Spectral gap of a quantum graph with 14 vertices and 20 wires

The wires are BG, DG, EH of length 1; DE, FK of length 2; AB, AC, BJ, CI, EL, GI, HJ, HK, IN of length 3; AD, CM, DF, FH, JL, KL of length 4. The Hamiltonian is −d²/dx², with ψ continuous and outgoing slopes that add up to zero at each vertex, so λ₁ = 0. Bound the gap λ₂. How far does it fall when a wire is cut at its midpoint?

Bounds are rounded outwards (lower ones down, upper ones up). Percentages and ratios come from the printed bounds.

Cutting CM or IN disconnects the graph, so rearrangement compares it only with an interval of the same length 58 (Nicaise): λ₂ ≥ π²/3364 ≥ 0.00293.

From above, take ψ linear on each wire, with A = 4, B = 1, C = 9, D = −1, E = −4, F = −5, G = 1, H = −5, I = 7, J = −4, K = −6, L = −6, M = 12, N = 9.

wire | ℓ | ∫ψ′² | ∫ψ | ∫ψ²
AB | 3 | 3 | 15/2 | 21
AC | 3 | 25/3 | 39/2 | 133
AD | 4 | 25/4 | 6 | 52/3
BG | 1 | 0 | 1 | 1
BJ | 3 | 25/3 | −9/2 | 13
CI | 3 | 4/3 | 24 | 193
CM | 4 | 9/4 | 42 | 444
DE | 2 | 9/2 | −5 | 14
DF | 4 | 4 | −12 | 124/3
DG | 1 | 4 | 0 | 1/3
EH | 1 | 1 | −9/2 | 61/3
EL | 3 | 4/3 | −15 | 76
FH | 4 | 0 | −20 | 100
FK | 2 | 1/2 | −11 | 182/3
GI | 3 | 12 | 12 | 57
HJ | 3 | 1/3 | −27/2 | 61
HK | 3 | 1/3 | −33/2 | 91
IN | 3 | 4/3 | 24 | 193
JL | 4 | 1 | −20 | 304/3
KL | 4 | 0 | −24 | 144
all | 58 | 359/6 | −10 | 5347/3

With its mean removed, λ₂ ≤ (359/6)/(5347/3 − (−10)²/58) = 10411/309826 ≤ 0.03361.

On all such functions, ∫ψ′² − 0.033∫ψ² has the diagonal (0.8067, 1.590, 0.8067, 1.879, 1.767, 0.89, 2.278, 1.796, 0.901, 0.8067, 0.9843, 0.7123, 0.206, 0.3003) and the off-diagonals −1.0055 for ℓ = 1, −0.511 for ℓ = 2, −0.3498 for ℓ = 3 and −0.272 for ℓ = 4. Of its pivots 0.807, 1.44, 0.639, 1.75, 1.62, 0.844, 0.748, 0.949, 0.387, 0.187, −0.984, 2.32, 0.058, 0.0034, one is negative, so these functions' gap exceeds 0.033. The rest of a general ψ vanishes at the vertices, adds its energy without a cross term, and costs at least π²/16. By Cauchy–Schwarz, 1/λ₂ ≤ 1/0.033 + 16/π², so λ₂ ≥ 0.03132. Dividing the wires into equal elements, the same two arguments give:

length | nodes | lower | upper | width/upper | time
1 | 52 | 0.03207 | 0.03219 | 0.37% | 9 ms
1/2 | 110 | 0.032089 | 0.032117 | 0.087% | 10 ms
1/4 | 226 | 0.0320934 | 0.0321001 | 0.021% | 60 ms
1/8 | 458 | 0.0320943 | 0.0320961 | 0.0056% | 0.3 s

On a wire of length ℓ, a solution of energy k² is fixed by its end values, which allows an exact count. The number of levels below k² is Σ⌊kℓ/π⌋ plus the number of negative Gaussian pivots of the vertex matrix with diagonal Σ cot kℓ and off-diagonals −1/sin kℓ.

Here every kℓ is below π, so only the pivots count.

k | pivots, A to N | count
0.17914 | 4.50, 8.03, 3.57, 9.77, 9.04, 4.71, 4.18, 5.30, 2.16, 1.04, −5.50, 12.9, 0.319, 0.00050 | 1
0.17915 | 4.50, 8.03, 3.57, 9.77, 9.04, 4.71, 4.18, 5.30, 2.16, 1.04, −5.51, 12.9, 0.318, −1.2×10⁻⁵ | 2

The count alone gives 0.0320911 ≤ λ₂ ≤ 0.0320948, and its lower bound is 11 times the first one. The elements' best lower bound is sharper, so in all 0.0320943 ≤ λ₂ ≤ 0.0320948.

A cut only removes a constraint, so it cannot raise λ₂. The same count is repeated for each wire that lies on a loop.

cut | trial ψ at its vertices | new λ₂ ≥ | new λ₂ ≤ | change of midpoint
GI | 1, 7 | 0.016138 | 0.016139 | −50%
AC | 4, 9 | 0.018756 | 0.018757 | −42%
AD | 4, −1 | 0.026543 | 0.026544 | −17%
BJ | 1, −4 | 0.022949 | 0.022950 | −28%
DF | −1, −5 | 0.026347 | 0.026348 | −18%
AB | 4, 1 | 0.027626 | 0.027627 | −14%
DE | −1, −4 | 0.023652 | 0.023653 | −26%
CI | 9, 7 | 0.026898 | 0.026899 | −16%
DG | −1, 1 | 0.024035 | 0.024036 | −25%
EL | −4, −6 | 0.030867 | 0.030868 | −3.8%
JL | −4, −6 | 0.030628 | 0.030629 | −4.6%
EH | −4, −5 | 0.030170 | 0.030171 | −6.0%
FK | −5, −6 | 0.031291 | 0.031292 | −2.5%
HJ | −5, −4 | 0.031256 | 0.031257 | −2.6%
HK | −5, −6 | 0.031655 | 0.031656 | −1.4%
BG | 1, 1 | 0.031665 | 0.031666 | −1.3%
FH | −5, −5 | 0.032086 | 0.032087 | −0.03%
KL | −6, −6 | 0.032063 | 0.032064 | −0.1%

Among these, the largest fall is 50%, for GI.